Ground state of a quantum tree with five Dirichlet ends

The wires are AB, BC, CD, CF, EG, FI, GJ, AO, EO, FO, HO of length 1; BE, GH, HK, AO of length 2. On each, the Hamiltonian is −d²/dx². At an end marked O, ψ = 0. At the vertices A to K, ψ is continuous and its outgoing slopes add up to zero. Bound the lowest level λ₁.

Bounds are rounded outwards (lower ones down, upper ones up), and the tabulated energies are rounded up. Gaps come from the printed bounds.

The total length is 19, and cutting CD, FI, GJ or HK would isolate a part from O, so rearrangement onto an interval with one free end gives λ₁ ≥ π²/1444 ≥ 0.00683.

The torsion function w solves −w″ = 1. Its vertex values, named after the vertices, obey Σ(own − neighbour's)/ℓ = Σℓ/2, summed over a vertex's wires, of lengths ℓ:

5A − 2B = 4
−2A + 5B − 2C − E = 4
−2B + 6C − 2D − 2F = 3
−2C + 2D = 1
−B + 5E − 2G = 4
−2C + 6F − 2I = 3
−2E + 5G − H − 2J = 4
−G + 4H − K = 5
−2F + 2I = 1
−2G + 2J = 1
−H + K = 2

So (A, B, C, D, E, F, G, H, I, J, K) = (1468, 2586, 2808, 3079, 2210, 1946, 3148, 2314, 2217, 3419, 3398)/542.

wire | ℓ | w, with x from the first end | maximum | ∫w | ∫w²
AB | 1 | 734/271 + 1389x/542 − x²/2 | 4.771 at B | 3.823 | 14.97
BC | 1 | 1293/271 + 493x/542 − x²/2 | 5.185 at x = 493/542 | 5.059 | 25.61
BE | 2 | 1293/271 + 177x/271 − x²/2 | 4.985 at x = 177/271 | 9.515 | 45.40
CD | 1 | 1404/271 + x − x²/2 | 5.681 at D | 5.514 | 30.43
CF | 1 | 1404/271 − 591x/542 − x²/2 | 5.181 at C | 4.469 | 20.18
EG | 1 | 1105/271 + 1209x/542 − x²/2 | 5.808 at G | 5.026 | 25.51
FI | 1 | 973/271 + x − x²/2 | 4.090 at I | 3.924 | 15.42
GH | 2 | 1574/271 + 125x/542 − x²/2 | 5.835 at x = 125/542 | 10.744 | 58.16
GJ | 1 | 1574/271 + x − x²/2 | 6.308 at J | 6.141 | 37.74
HK | 2 | 1157/271 + 2x − x²/2 | 6.269 at K | 11.205 | 63.49
AO | 2 | 734/271 − 96x/271 − x²/2 | 2.708 at A | 3.375 | 6.96
AO | 1 | 734/271 − 1197x/542 − x²/2 | 2.708 at A | 1.438 | 2.68
EO | 1 | 1105/271 − 1939x/542 − x²/2 | 4.077 at E | 2.122 | 5.89
FO | 1 | 973/271 − 1675x/542 − x²/2 | 3.590 at F | 1.879 | 4.60
HO | 1 | 1157/271 − 2043x/542 − x²/2 | 4.269 at H | 2.218 | 6.44

For a positive function, the least value of −w″/w is a lower bound (Barta), so λ₁ ≥ 1/max w ≥ 0.1585. As a trial state, w gives λ₁ ≤ ∫w/∫w² ≈ 76.45/363.5, at most 0.2104.

Grounding one more vertex (ψ = 0 there) gives a lowest level of at most λ₂. The new torsion function peaks at 6.155 for A, 83/14 for B, 6.080 for C, 6.165 for D, 21/4 for E, 6.181 for F, 51/10 for G, 5.481 for H, 6.226 for I, 5.349 for J and 5.598 for K. With G grounded it has A = 59/25, B = 39/10, C = 23/5, D = 51/10, E = 79/50, F = 33/10, H = 7/3, I = 19/5, J = 1/2, K = 13/3 and peaks at D, so Barta gives λ₂ ≥ 0.196.

With more digits, the energy of w is 76.453/363.49 ≈ 0.21033, and its variance is 19/363.49 − 0.21033² ≈ 0.00803. Temple's inequality needs λ₂ above that energy, so 0.196 is of no use with w. Each further step solves −v″ = w and replaces w by v. The table gives its energy and variance, and Temple's bound both with λ₂ ≥ 0.196 and with λ₂ ≥ 0.285, which an exact count of levels proves.

step | upper | variance | lower, with 0.196 | with 0.285 | smaller gap/upper | time so far
1 | 0.2104 | 0.00803 | no bound | 0.1027 | 51% | <1 ms
2 | 0.20457 | 0.000313 | no bound | 0.2006 | 1.9% | 3 ms
3 | 0.2031 | 0.000123 | no bound | 0.2015 | 0.79% | 5 ms
4 | 0.20235 | 6.1×10⁻⁵ | no bound | 0.20161 | 0.37% | 8 ms

With the bound on λ₂ at 1.41 times the last energy, this converges slowly. On a wire of length ℓ, a solution of energy k² is fixed by its end values, which allows an exact count. The number of levels below k² is Σ⌊kℓ/π⌋ plus the number of negative Gaussian pivots of the vertex matrix with diagonal Σ cot kℓ and off-diagonals −1/sin kℓ.

Here every kℓ is below π, so only the pivots count.

k | pivots, A to K | count
0.449 | 4.95, 3.88, 4.86, 0.983, 4.27, 3.78, 3.66, 3.22, 0.653, 0.376, 0.00021 | 0
0.4491 | 4.95, 3.87, 4.86, 0.982, 4.27, 3.78, 3.66, 3.22, 0.652, 0.375, −0.00084 | 1

The count alone gives 0.201601 ≤ λ₁ ≤ 0.201691. The iteration's best lower bound is sharper, so in all 0.20161 ≤ λ₁ ≤ 0.201691.